Certifying the spin gap of a 10-site piece of the triangular lattice in the attractive Hubbard model

The sites, with one orbital each, lie on a triangular grid:

   1
 2   3   4   5
       6   7   8
         9  10

The 17 nearest-neighbour bonds are 1–2–3–4–5, 6–7–8, 9–10, 1–3, 3–6, 4–6, 4–7, 5–7, 5–8, 6–9, 7–9, 7–10 and 8–10. The Hamiltonian is H = −t Σ hᵢⱼ + U Σ nᵢ↑nᵢ↓, where hᵢⱼ = Σσ (c†ᵢσ cⱼσ + h.c.) hops along a bond. Here t = −1 and U = −4, so energies are in units of |t|.

For 11 electrons in this finite lattice model, E(S) is the lowest energy with total spin S. Which spin lies lowest, and by how much?

Bounds are rounded outwards (lower ones down, upper ones up). Gaps and percentages come from the rounded numbers.

The one-electron levels are −2 (twice), −1.390, −1 (twice), −0.672, 1 (twice), 2.243 and 3.819, so 11 free electrons leave an open shell, with one in the orbital at −0.672. Site by site, the frontier orbital is (0.26, 0.26, −0.43, −0.11, 0.41, −0.11, 0.20, −0.37, 0.41, −0.37) at −0.672. The table has the first four of the five possible spins.

S | multiplets | free electrons | E(S) ≤ (Lanczos vector)
1/2 | 27,720 | −15.45 | −29.588
3/2 | 19,800 | −13.45 | −26.255
5/2 | 4,950 | −11.45 | −21.776
7/2 | 440 | −7.82 | −15.234

The trial states suggest Δ = E(3/2) − E(1/2) ≈ 3.333, but a positive lower bound on Δ needs a lower bound on E(3/2) above −29.588. We minimize ⟨H⟩ over moments for which ⟨A†B⟩ is a positive semidefinite matrix, and verify the dual solution in interval arithmetic. The sector enters as ⟨A†Z⟩ = 0 for Z = Σnᵢ − 11 and the total Sᶻ − S and S⁺, which annihilate a multiplet's top state. Moments are averaged over the four permutations of the sites that preserve H. Rung 0 draws A and B from 1, cᵢσ, nᵢ, nᵢ↑nᵢ↓, cᵢ↑cᵢ↓ and the spins Sᵢ, and each later rung adds a family, all together with adjoints, spin-rotated images and i ↔ j.

rung | added | moments | seconds | E(1/2) ≥ | E(3/2) ≥ | Δ ≥ | Δ ≤
0 | – | 292 and 292 | 0.2 | −35.453 | −29.453 | 0.135 | 9.198
1 | nᵢ↓cᵢ↑ on the 10 sites | 416 and 416 | 0.3 | −30.825 | −27.623 | 1.965 | 4.570
2 | c†ⱼ↓cᵢ↑cᵢ↓ on the 17 bonds | 1257 and 1257 | 3.0 | −30.588 | −27.315 | 2.273 | 4.333
3 | nᵢcⱼ↑ on the 17 bonds | 2570 and 2570 | 17 | −30.064 | −26.858 | 2.730 | 3.809
4 | c†ᵢσ cⱼσ′ and cᵢσ cⱼσ′ on the 17 bonds | 3623 and 3623 | 37 | −30.048 | −26.839 | 2.749 | 3.793

Rung 0 is the first to prove Δ > 0, and the last bracket is 31% as wide as the expected gap. For the other spins, rung 0 without the condition on S⁺ gives E(S) ≥ −23.453 for all S ≥ 5/2. So the ground state is a doublet, and these bounds put every other spin at least 2.749 higher. The differences of each rung's two lower bounds, 3.202, 3.273, 3.206 and 3.209 from rung 1 on, are only estimates. At rung 2, a rotation-invariant mixture with only ⟨S²⟩ ≥ 15/4 has 647 moments and gives E(3/2) ≥ −31.302, a loss of 3.987. Keeping Sᶻ = 3/2 but dropping the condition on S⁺ gives −27.315, with no loss at these digits.

Some uncertified moments at rung 4, beside the symmetry-averaged trial states', are:

moment | S = 1/2, optimum | S = 1/2, trial | S = 3/2, optimum | S = 3/2, trial
⟨Sᶻ₁⟩ | 0.031 | 0.031 | 0.168 | 0.243
⟨Sᶻ₃⟩ | 0.059 | 0.071 | 0.135 | 0.128
⟨Sᶻ₄⟩ | 0.052 | 0.040 | 0.148 | 0.097
⟨Sᶻ₅⟩ | 0.064 | 0.075 | 0.157 | 0.171
⟨Sᶻ₇⟩ | 0.033 | 0.029 | 0.090 | 0.112
⟨Sᶻ₈⟩ | 0.057 | 0.054 | 0.165 | 0.118
⟨h₁₂⟩ | −1.173 | −1.275 | −0.920 | −0.718
⟨h₁₃⟩ | −0.813 | −0.780 | −0.778 | −0.723
⟨h₃₄⟩ | −0.774 | −0.801 | −0.755 | −0.801
⟨h₄₅⟩ | −0.866 | −0.857 | −0.754 | −0.676
⟨h₄₆⟩ | −0.830 | −0.943 | −0.638 | −0.956
⟨h₄₇⟩ | −0.585 | −0.549 | −0.587 | −0.542
⟨h₅₇⟩ | −0.742 | −0.792 | −0.752 | −0.881
⟨h₅₈⟩ | −0.805 | −0.739 | −0.740 | −0.620
electrons per orbital at −2.000 | 1.916 | 1.901 | 1.926 | 1.914
electrons per orbital at −1.390 | 1.845 | 1.878 | 1.836 | 1.894
electrons per orbital at −1.000 | 1.719 | 1.826 | 1.467 | 1.407
electrons per orbital at −0.672 | 1.225 | 1.061 | 1.151 | 1.167
electrons per orbital at 1.000 | 0.224 | 0.194 | 0.518 | 0.564

For other values of U the first rungs give these lower bounds on Δ.

U | E(1/2) ≤ | E(3/2) ≤ | difference | rung 1 | rung 2 | rung 3
−8 | −46.887 | −40.990 | 5.897 | 3.896 | 4.387 | 5.079
−2 | −22.026 | −19.518 | 2.508 | 1.771 | 1.927 | 2.172
1 | −12.561 | −10.820 | 1.741 | 1.363 | 1.417 | 1.483
2 | −9.941 | −8.437 | 1.504 | 0.717 | 0.817 | 0.955
4 | −5.494 | −4.496 | 0.998 | −0.335 | −0.189 | 0.100
8 | 1.056 | 1.538 | 0.482 | −1.207 | −1.072 | −0.672
16 | 10.804 | 11.058 | 0.254 | −1.369 | −1.272 | −0.931